Using the spin of an open shell in a 2-RDM bound: 6 electrons in 6 orbitals of BeAs⁺ at 2.70 Å

BeAs⁺, with its nuclei 2.70 Å apart along z. We keep 6 electrons in 6 atom-centred combinations of ROHF/def2-SVP orbitals of the triplet, and freeze the other 30. They are 1 = s(As), 2 = s(Be), 3 = p(As→Be), 4 = px(As), 5 = py(As), 6 = px(Be).

H = Σ h_pq E_pq + ½ Σ (pq|rs)(E_pq E_rs − δ_qr E_ps), where E_pq = a_p†a_q + b_p†b_q, and a and b annihilate up and down electrons. Our bounds are for this finite model, defined by these rounded integrals, with h_pq = h_qp, (pq|rs) = (qp|rs) = (rs|pq) and all others zero. All energies are in millihartree.
h11 = −2575, h22 = −1702, h33 = −2173, h44 = −2117, h55 = −2112, h66 = −1418, h12 = −71, h13 = −161, h23 = −92, h46 = −31
(11|11) = 458, (11|22) = 206, (11|33) = 409, (11|44) = 406, (11|55) = 401, (11|66) = 173, (22|22) = 404, (22|33) = 236, (22|44) = 206, (22|55) = 210, (22|66) = 360, (33|33) = 424, (33|44) = 366, (33|55) = 363, (33|66) = 193, (44|44) = 406, (44|55) = 355, (44|66) = 177, (55|55) = 396, (55|66) = 177, (66|66) = 371
(12|12) = 3, (13|13) = 83, (14|14) = 88, (15|15) = 85, (16|16) = 1, (23|23) = 7, (24|24) = 1, (25|25) = 3, (26|26) = 73, (34|34) = 26, (35|35) = 26, (36|36) = 1, (45|45) = 23, (46|46) = 1
(11|12) = 10, (11|13) = −5, (11|23) = −15, (11|46) = −3, (22|12) = −11, (22|13) = 42, (22|23) = 16, (22|46) = 1, (33|12) = 10, (33|13) = 32, (33|23) = −4, (33|46) = 1, (44|12) = 6, (44|13) = 17, (44|23) = −8, (44|46) = −1, (55|12) = 6, (55|13) = 18, (55|23) = −7, (55|46) = −1, (66|12) = −14, (66|13) = 31, (66|23) = 12, (66|46) = −1
(12|13) = −9, (12|23) = −1, (13|23) = 15, (13|46) = 4, (14|16) = −3, (14|24) = 2, (14|26) = 11, (14|34) = 12, (14|36) = 4, (15|25) = 3, (15|35) = 12, (16|26) = −6, (16|34) = 1, (23|46) = 2, (24|26) = 2, (24|34) = −1, (24|36) = 1, (25|35) = 1, (26|34) = 7, (26|36) = 2, (34|36) = 2

How cheaply can we narrow the window on the energy E of the lowest triplet, and how much comes from its spin alone? The variational 2-RDM (two-electron reduced density matrix) lower bound, or bootstrap, is a semidefinite program. Its unknowns are the one- and two-body moments (expectation values), and it minimizes ⟨H⟩ under conditions that the true state meets. The moments that it finds, the minimizer, need not be those of any state. They can be taken real, and averaged over spin rotations and the changes of orbitals' signs that leave H unchanged. For an open shell, averaging over rotations makes the program smaller but the bound weaker. We start with the sum rules ⟨N⟩ = 6, ⟨E_pq N⟩ = 6⟨E_pq⟩ and ⟨S²⟩ = 2, and with ⟨O†O⟩ ≥ 0 for every O that removes two electrons (the P condition), adds two (Q) or moves one (G). Our plan from the start is to take the state with Sz = S in place of the average over rotations. In the first step we compare that with some cheap conditions, and then we set a target for the gap. At each later step we try further conditions, going on to larger ones, up to a limit, if none gains much. We shortlist them by their results, and from that list keep the cheapest that meets the target, or else the cheapest that gains at least two thirds as much as the best.

For orbital 1, say, α1 = a1†a1, β1 = b1†b1, α1′ = 1 − α1, n1 = E11, m1 = 2 − n1, q1 = n1 − 1, S1 is its spin, and z1 and s1 project on zero and single occupation. A configuration lists the number of electrons in each orbital. The upper bound comes from a trial state, here the lowest triplet eigenvector, at −8725.717. Its main configurations, with their weights rounded down, are 211110 55.5%, 220110 32.4%, 202110 6.4%, 211011 2.6%, 202011 0.91%, 200112 0.85%. Numbers are computed in floating point unless they are called proved. Proved bounds are rounded outwards. Unproved energies and gains can be off by 1 in their last digit, as we round them so that they add up. Working uses the printed numbers, an expectation value given without working uses the unrounded moments, and a 0 may be a small number rounded.

Step 1. P, Q and G give −8735.166, which leaves a gap of 9.449. We show a few of the moments, rounded, in units of 10⁻⁴. We mostly pick ones that differ a lot from the trial state's, or that a test below depends on.
moment | meaning | trial state | minimizer
z1 | s(As) empty | 40 | 113
S1·S5 | spin correlation of s(As) and py(As) | 3 | 61
S2·S3 | spin correlation of s(Be) and p(As→Be) | −4250 | −4444
S2·S5 | spin correlation of s(Be) and py(As) | −621 | −960
S3·S5 | spin correlation of p(As→Be) and py(As) | 556 | 941
E64 | an electron from px(As) to px(Be) | 1826 | 2168
E31² | a pair from s(As) to p(As→Be) | −691 | −1067
Against the trial state, the minimizer changes the terms of H that move no electrons by −1.24. Among the others, it saves most on moving a pair from s(As) to p(As→Be) (−3.12), then an electron from px(As) to px(Be) (−2.45), then a pair from s(Be) to px(Be) (−1.82).

In this step we search separately for inequalities that involve the total spin, and reserve up to two numbered tests for them, even if other kinds of test promise more. To find the other numbered tests, we scan thousands of simple inequalities at the minimizer, and pick a few that it breaks, favouring short ones with a large estimated gain.

(1) While s(As) holds one electron, the other orbitals have spin ½ or 3/2, to make 1 in all. Then S1·S = ½(S² + S1² − (S − S1)²) is 1 or −½. So S1·S ≤ s1.
⟨S1·S⟩ = ⟨¾ s1 + S1·S2 + S1·S3 + S1·S4 + S1·S5 + S1·S6⟩ = ¾(30) + (−11) + (−10) + 20 + 61 + (−10) = 72.5
⟨s1 − S1·S⟩ = 30 − 72.5 = −42.5, which is impossible. The trial state gives 22.7.

(2) The spin of py(As) can couple to s(As) only while that holds one electron, and S1·S5 is −¾ in a singlet and ¼ in a triplet. So S1·S5 ≤ ¼ s1.
⟨¼ s1 − S1·S5⟩ = ¼(30) − 61 = −53.5, which is impossible. The trial state gives 5.2.

(3) W = 8 S2·S3 + 3 S2·S5 vanishes unless s(Be) has an unpaired electron. If only orbital 3 has one too, W ≥ −6, and if only 5 has, W ≥ −9/4. If both have, W is 11/4 in the quartet and −25/4 or ¾ in the doublets. So W ≥ −(25/4) s2.
⟨(25/4) s2 + 8 S2·S3 + 3 S2·S5⟩ = (25/4)(5906) + 8(−4444) + 3(−960) = −1519.5, which is impossible. The trial state gives 656. Mixing in 1519.5/2175.5 ≈ 70% of the trial state would repair it, so alone it can close at most that much of the gap.

Erdahl's T1 condition is ⟨O†O + OO†⟩ ≥ 0 for any sum O of products of three annihilators. The three-body terms cancel. T2 is like T1, but for products of a creator followed by two annihilators. T2′ extends T2 by letting each of its two squares add its own single annihilators, on any of the same orbitals, to O. Braces limit O to some orbitals. Three sets in braces give the orbitals for each of O's three factors. Doublet or quartet limits O to that spin. Three-positivity is ⟨O†O⟩ ≥ 0 for every O with terms of degree one and three, with the three-body moments as new unknowns.
A condition's cost is its number of Lagrange multipliers: one for an equation or inequality, and r(r + 1)/2 for each spin block with r rows, which makes 2034 for P, Q and G. Its least eigenvalue is that of its matrix at the current minimizer, in the moments' units, with a row for each distinct product of operators. Its gain is the rise in the bound when we add it and solve again. Higher moments are chosen to make the least eigenvalue as large as possible, even where kept conditions share them.
Instead of averaging over rotations, we can take the member |ψ⟩ of the multiplet with Sz = S. Its up and down moments are then separate unknowns, the sum rules say that N↑ − 4, N↓ − 2 and S₊ = Σ a_p†b_p annihilate it, and each block has one change in Sz instead of one spin.
To search for good orbitals for a type of condition, we estimate the gains of many choices, solve with up to three of the most promising, and list the best. Other candidates may just take the orbitals of a numbered test. In all we solve with 16 conditions, and list 9.
condition | cost | least eigenvalue | gain
(2) alone | 1 | – | 0.375
(3) alone | 1 | – | 0.534
(1) for every choice of orbitals | 6 | – | 0.178
(3) for every choice of orbitals | 120 | – | 0.661
T1 on {1,2,3,4,6} | 875 | −170 | 4.543
three-positivity on {2,3,6} | 1094 | −63 | 2.355
quartet T2 on {2,3,4,5,6} | 1275 | −129 | 2.583
T2′ on {2,3,4}†{2,3,6}{3,4,6} | 1446 | −226 | 2.590
P, Q and G for Sz = S | 5772 | – | 6.932
Taking Sz = S gains most in this table, but we put a low cap on the others' cost. Adding all of T1 instead would gain 5.642 at a cost of 2695. As planned, we take Sz = S from now on, and the gap falls to 2.517. We set a target of 0.2.

Step 2.
moment | meaning | trial state | minimizer
n6 | electrons in px(Be) | 598 | 772
q2n6 | excess electrons in s(Be) times electrons in px(Be) | −234 | −333
α4 − β4 | spin density of px(As) | 9532 | 9388
α6 − β6 | spin density of px(Be) | 405 | 517
E32E64 | electrons from s(Be) to p(As→Be) and from px(As) to px(Be) | 2311 | 2522

The negative eigenvalues of the whole T1 matrix, over spin orbitals, add up to −942 in those units, with most weight on products of the orbitals 226 (10%), 134 (8%), 236 (7%) and 223 (6%). Those of T2 add up to −4095, led by 3†26 (6%), 2†34 (4%), 2†23 (3%) and 2†14 (3%).

(4) X = α2 + α3 + β6 − 1 takes integer values, so X(X − 1) ≥ 0.
⟨½X(X − 1)⟩ = ⟨1 − α2 − α3 − β6 + α2α3 + α2β6 + α3β6⟩ = 10000 − 5708 − 4308 − 127 + 87 + 12 + 29 = −15, which is impossible. The trial state gives 5.6.

Spin-resolved P, Q and G count only the part of O|ψ⟩ whose spin equals its Sz = M ≥ 0. With O′ = [S₊, O] and O″ = [S₊, O′], its squared norm is ⟨O†O⟩ − ⟨O′†O′⟩/(2M + 2) + ⟨O″†O″⟩/(2(2M + 2)(2M + 3)).
(5) O = 3 a2a3 − a4a6 leads to M = 0, and has O′ = 3 a3b2 + 3 b3a2 − a6b4 − b6a4 and O″ = −6 b3b2 + 2 b6b4.
⟨O†O⟩ = ⟨9 α2α3 + α4α6 − 6 a4†a6†a3a2⟩ = 9(87) + 112 − 6(16) = 799
⟨O′†O′⟩ = ⟨9 β2α3 + 9 α2β3 − 18 a2†b3†b2a3 + β4α6 + α4β6 − 2 a4†b6†b4a6 + 6 a6†b4†b3a2 − 6 a6†b4†b2a3 − 6 a4†b6†b3a2 + 6 a4†b6†b2a3⟩ = 9(3525) + 9(2358) − 18(2837) + 48 + 119 − 2(18) + 6(−111) − 6(−139) − 6(116) + 6(125) = 2234
⟨O″†O″⟩ = ⟨36 β2β3 + 4 β4β6 − 24 b4†b6†b3b2⟩ = 36(32) + 4(9) − 24(1) = 1164
So the part with that spin has a squared norm proportional to 12⟨O†O⟩ − 6⟨O′†O′⟩ + ⟨O″†O″⟩ = 12(799) − 6(2234) + 1164 = −2652, which is impossible. The trial state gives 1545. So alone it can close at most 2652/4197 ≈ 63% of the gap.

(6) This tests the amplitude for moving an electron from s(Be) to p(As→Be) with the T2 operators u = a2†b1b3, v = a6†b1b4 and w = a2†b1b2, writing (u,v) for ⟨u†v + vu†⟩.
(u,u) = ⟨β1α2′β3 + β1′α2β3′⟩ = ⟨β3 + β1′α2 − β1′β3 − α2β3⟩ = 3066 + 50 − 64 − 2358 = 694
(v,v) = ⟨β1β4α6′ + β1′β4′α6⟩ = ⟨β4 − β1′β4 + β1′α6 − β4α6⟩ = 67 − 50 + 43 − 48 = 12
(w,w) = ⟨β1α2′β2 + β1′α2β2′⟩ = ⟨β2 + β1′α2 − β1′β2 − α2β2⟩ = 6797 + 50 − 54 − 3309 = 3484
(u,v) = ⟨−a6†b3†b4a2⟩ = −42
(u,w) = ⟨b3†b2 − b3†b2β1′ − b3†b2α2⟩ = 4261 − (−6) − 2702 = 1565
(v,w) = ⟨−a6†b2†b4a2⟩ = −69
For O = 7u + 4v − 3w, (O,O) = 49(694) + 16(12) + 9(3484) + 56(−42) − 42(1565) − 24(−69) = −872, which is impossible. The trial state gives 388. So alone it can close at most 872/1260 ≈ 69% of the gap.

We can ask that a few orbitals have a positive reduced density matrix, with only the electron numbers and spins that the other orbitals can complete. Its higher moments are new unknowns, shared with any other condition on those orbitals.
We solve with 18 conditions, and list 12. From a long list like this one we also drop some at random, but never the best of all.
condition | cost | least eigenvalue | gain
(6) alone | 1 | – | 0.036
(5) alone | 1 | – | 0.032
(4) for every choice of orbitals | 60 | – | 0.049
T2 on {2,5} | 116 | −1.2 | 0.000
density matrix of {2,3,6} | 205 | – | 1.196
T2 on {2,6}†{1}{2,3,4} | 384 | −12 | 0.038
density matrices of all pairs | 390 | – | 0.137
T1 on {2,3,4,6} | 620 | −82 | 1.016
spin-resolved P | 906 | −37 | 0.089
spin-resolved Q | 906 | −1.0 | 0.004
T1 on {1,2,6}{2,3,4}{2,3,4} | 1048 | −88 | 1.294
spin-resolved G | 3960 | −49 | 0.585
We keep the density matrix of {2,3,6}, and the gap falls to 1.321.

Step 3.
moment | meaning | trial state | minimizer
n6 | electrons in px(Be) | 598 | 697
q3 | excess electrons in p(As→Be) | −2593 | −2629
α4 − β4 | spin density of px(As) | 9532 | 9466
α6 − β6 | spin density of px(Be) | 405 | 468
E31² | a pair from s(As) to p(As→Be) | −691 | −782

The negative eigenvalues of T1 add up to −589, led by 134 (8%), 226 (6%), 246 (5%) and 223 (5%). Those of T2 add up to −2455, led by 3†26 (3%), 2†14 (3%), 2†13 (3%) and 3†14 (2%).

(7) X = β3 + β4 + β5 − α1′ takes integer values, so X(X − 1) ≥ 0.
⟨½X(X − 1)⟩ = ⟨α1′ − α1′β3 − α1′β4 − α1′β5 + β3β4 + β3β5 + β4β5⟩ = 66 − 50 − 31 − 8 + 16 + 2 + 0 = −5, which is impossible. The trial state gives 5.2. So alone it can close at most 5/10.2 ≈ 49% of the gap.

We solve with 15 conditions, and list 10.
condition | cost | least eigenvalue | gain
(7) alone | 1 | – | 0.009
T2 on {4,5} | 116 | −3.5 | 0.005
T1 on {4}{2,3}{1,2,3} | 144 | −20 | 0.156
density matrix of {1,2,3} | 205 | – | 0.573
T2′ on {5}†{1}{1,2,3} | 246 | −3.3 | 0.003
T1 on {1,2,3,4} | 620 | −21 | 0.270
spin-resolved Q | 906 | −9.3 | 0.033
spin-resolved P | 906 | −21 | 0.063
T1 on {1,2,6}{2,3,4}{2,3,4} | 1048 | −35 | 0.504
spin-resolved G | 3960 | −38 | 0.396
The last addition has raised the gain of spin-resolved Q from 0.004 to 0.033. We keep the density matrix of {1,2,3}, and the gap falls to 0.748.

Step 4.
moment | meaning | trial state | minimizer
n6 | electrons in px(Be) | 598 | 664
α4 − β4 | spin density of px(As) | 9532 | 9483
α6 − β6 | spin density of px(Be) | 405 | 452
S4·S6 | spin correlation of px(As) and px(Be) | 0 | −10
E64 | an electron from px(As) to px(Be) | 1826 | 1909
Against the trial state, the minimizer changes the terms of H that move no electrons by +0.84. Among the others, it saves most on moving an electron from px(As) to px(Be) (−0.59), then a pair from s(As) to px(As) (−0.43), then an electron from s(As) to s(Be) (−0.26).

The negative eigenvalues of T1 add up to −309, led by 134 (9%), 246 (6%), 226 (6%) and 126 (6%). Those of T2 add up to −1204, led by 3†26 (5%), 2†34 (3%), 4†26 (3%) and 2†23 (2%).

We solve with 13 conditions, and list 9.
condition | cost | least eigenvalue | gain
T1 on {2,4,6} | 92 | −12 | 0.026
T2 on {4,5} | 116 | −2.5 | 0.002
density matrix of {2,4,6} | 205 | – | 0.089
density matrices of all pairs | 390 | – | 0.006
T1 on {2,3}{4,6}{1,2,3} | 548 | −23 | 0.401
spin-resolved P | 906 | −5.9 | 0.021
spin-resolved Q | 906 | −2.2 | 0.006
T1 on {1,2,6}{2,3,4}{2,3,4} | 1048 | −21 | 0.274
spin-resolved G | 3960 | −17 | 0.148
We keep T1 on {2,3}{4,6}{1,2,3}, and the gap falls to 0.347.

Step 5. The unit is now 10⁻⁵.
moment | meaning | trial state | minimizer
n6 | electrons in px(Be) | 5979 | 6400
m1q5 | holes in s(As) times excess electrons in py(As) | 0 | 63
q4n6 | excess electrons in px(As) times electrons in px(Be) | −3917 | −4184
α4 − β4 | spin density of px(As) | 95324 | 95046
α6 − β6 | spin density of px(Be) | 4050 | 4335

The negative eigenvalues of T1 add up to −1207, led by 446 (9%), 246 (8%), 135 (6%) and 123 (6%). Those of T2 add up to −4952, led by 3†26 (3%), 4†35 (2%), 2†23 (2%) and 2†13 (2%).

(8) This tests the amplitude for moving an electron from px(As) to px(Be) with the T2 operators u = a5†a4a6, v = b5†b4a6 and w = b5†a6b6.
(u,u) = ⟨α4α5′α6 + α4′α5α6′⟩ = ⟨α5 − α4α5 + α4α6 − α5α6⟩ = 99596 − 95174 + 1027 − 5224 = 225
(v,v) = ⟨β4β5′α6 + β4′β5α6′⟩ = ⟨β5 − β4β5 + β4α6 − β5α6⟩ = 364 − 46 + 139 − 133 = 324
(w,w) = ⟨β5′α6β6 + β5α6′β6′⟩ = ⟨β5 − β5α6 − β5β6 + α6β6⟩ = 364 − 133 − 1 + 929 = 1159
(u,v) = ⟨a4†b5†b4a5⟩ = −298
(u,w) = ⟨−a5†b6†b5a4⟩ = −75
(v,w) = ⟨b6†b4β5 − b6†b4α6⟩ = −2 − 160 = −162
For O = 4u + 4v + w, (O,O) = 16(225) + 16(324) + 1159 + 32(−298) + 8(−75) + 8(−162) = −1489, which is impossible. The trial state gives 1212.

(9) X = α5 + β5 − β1′ takes integer values, so X(X − 1) ≥ 0.
⟨½X(X − 1)⟩ = ⟨β1′ − β1′α5 − β1′β5 + α5β5⟩ = 687 − 673 − 49 + 6 = −29, which is impossible. The trial state gives 0.

We solve with 23 conditions, and list 12.
condition | cost | least eigenvalue | gain
(9) for every choice of orbitals | 30 | – | 0.005
T2 on {4,5} | 116 | −15 | 0.001
(8) for every choice of orbitals | 120 | – | 0.004
density matrices of all pairs | 390 | – | 0.010
T1 on {1,2,4,6} | 620 | −107 | 0.041
spin-resolved P | 906 | −11 | 0.005
spin-resolved Q | 906 | −18 | 0.008
T1 on {1,2,6}{2,3,4}{2,3,4} | 1048 | −84 | 0.033
T1 on {3,4}{1,3,4}{1,2,4,6} | 1048 | −105 | 0.052
T2′ on {5}†{1,2,4,6}{1,2,4,6} | 1098 | −88 | 0.021
T1 on {1,2,3,4,6} | 2660 | −117 | 0.173
spin-resolved G | 3960 | −106 | 0.057
The last addition has raised the gain of the density matrices of all pairs from 0.006 to 0.010. We keep T1 on {1,2,3,4,6}, and the gap falls to 0.174.

That meets the target. All three spin-resolved conditions, in place of our additions, would leave 1.911. Leaving out each addition in turn would lose 0.124, 0.073, 0.000 and 0.173. So T1 on {2,3}{4,6}{1,2,3}, the costliest that the target can spare, could now be dropped, which would save 548 and leave a gap of 0.174. For comparison, P, Q and G for Sz = S would leave 0.356 with all of T1 at a cost of 8610, or 0.018 with all of T2′ at a cost of 109632.

For the conditions that we kept, the Lagrange multipliers write H as a constant plus terms with nonnegative expectation values (a sum-of-squares certificate, too long to print). Rounding them and the trial state, checking in exact arithmetic and rounding the result outwards proves −8725.891 ≤ E ≤ −8725.716.
Evaluating the certificate in the trial state shows where the remaining gap is, rounded so as to add up: 0.013 in P, 0.010 in Q, 0.048 in G, 0.041 in the density matrix of {2,3,6}, 0.010 in the density matrix of {1,2,3}, 0.006 in T1 on {2,3}{4,6}{1,2,3} and 0.046 in T1 on {1,2,3,4,6}.